Certified bond orders and spin correlations of [10]annulene in the Hubbard model

The molecule is C₁₀H₁₀, with the SMILES C1=CC=CC=CC=CC=C1. Its 10 carbons, numbered in that order, have one π orbital each, and the 10 bonds are 1–2–…–10 and 1–10. The Hamiltonian is H = −t Σ hᵢⱼ + U Σ nᵢ↑nᵢ↓, where hᵢⱼ = Σσ (c†ᵢσ cⱼσ + h.c.) hops along a bond. Here t = 1 and U = 4, so energies are in units of t.

Consider the lowest state of this finite lattice model with 10 π electrons and total spin S = Sᶻ = 0, or the equal mixture if there are several. We bound its expectation values of four local operators X, such as h₁₂, n₁↑n₁↓ and S₁·S₂. A bond's order is ⟨hᵢⱼ⟩/2.

Bounds are rounded outwards (lower ones down, upper ones up). Ratios and percentages come from the printed numbers.

The Hückel levels are ±2, ±1.618 (twice) and ±0.618 (twice), so 10 free electrons close a shell below a gap of 1.236. A Lanczos vector of spin 0 over 63,504 determinants shows that the lowest singlet has ⟨H⟩ ≤ −5.8342, against −4.6919 for the best determinant found, a correlation energy of 1.1423. So that singlet's ⟨X⟩ lies between the least and greatest values over all moments that obey its ceiling on ⟨H⟩, make ⟨A†B⟩ a positive semidefinite matrix, and have ⟨A†Z⟩ = 0 for Z = Σnᵢ − 10 and the total Sᶻ and S⁺. They are also invariant under spin rotations, particle–hole conjugation and the 20 permutations of the atoms that preserve H. A and B run over 1, cᵢσ, nᵢ, nᵢ↑nᵢ↓, cᵢ↑cᵢ↓ and the spins Sᵢ and the families below, together with adjoints, spin-rotated images and i ↔ j.

level | added | moments | ⟨H⟩ ≥ | room under the ceiling | room/correlation energy | seconds for all X
1 | nᵢ↓cᵢ↑ on the 10 atoms | 29 | −6.7829 | 0.9487 | 83% | 0.3
2 | Sᶻᵢcⱼ↑ + S⁻ᵢcⱼ↓ on the 10 bonds; Sᶻᵢcₖ↑ + S⁻ᵢcₖ↓ on the 10 pairs i, k two bonds apart | 68 | −6.1751 | 0.3409 | 30% | 0.5
3 | c†c and cc on all 45 pairs (the D, Q and G conditions); nᵢcⱼ↑ on the 10 bonds; c†ⱼ↓cᵢ↑cᵢ↓ on the 10 bonds; the spin-½ parts of c†cc, one factor per atom, on the 10 connected triples | 343 | −5.9917 | 0.1575 | 14% | 4.2
4 | stationarity conditions, ⟨[H, A†B]⟩ = 0, true of any eigenstate, for A and B of the form cᵢ↑ or nᵢ↓cᵢ↑ | 343 | −5.9896 | 0.1554 | 14% | 5.5

Each end of each interval on ⟨X⟩ has its own verified certificate.

X | free electrons | level 1 | level 2 | level 3 | level 4 | symmetry-averaged trial state
h₁₂ | 1.294 | [0.73, 1.23] | [0.83, 1.17] | [0.875, 1.112] | [0.941, 1.069] | 1.000
n₁↑n₁↓ | 0.250 | [0.038, 0.161] | [0.062, 0.146] | [0.072, 0.132] | [0.089, 0.122] | 0.104
S₁·S₂ | −0.157 | [−0.70, 0.57] | [−0.405, −0.234] | [−0.380, −0.288] | [−0.363, −0.294] | −0.323
S₁·S₃ | 0.000 | [−0.57, 0.70] | [−0.07, 0.19] | [0.030, 0.157] | [0.030, 0.148] | 0.103

Level 1 proves that the interaction lowers ⟨n₁↑n₁↓⟩. Level 2 proves that the interaction lowers ⟨S₁·S₂⟩. Level 3 proves that the spins on atoms 1 and 3 are ferromagnetically correlated. Stationarity narrows the intervals by 7% for S₁·S₃ up to 46% for h₁₂.

A worse trial state raises the ceiling. At level 3 the interval for h₁₂ then grows like this:

ceiling raised by | room | interval | width/√room
0 | 0.1575 | [0.875, 1.112] | 0.60
0.2 | 0.3575 | [0.803, 1.159] | 0.60
0.5 | 0.6575 | [0.724, 1.202] | 0.59
2 | 2.1575 | [0.454, 1.287] | 0.57

From the first row to the third, the width goes as the room to the power 0.49, near the ½ expected if the least energy at fixed ⟨X⟩ is quadratic in ⟨X⟩.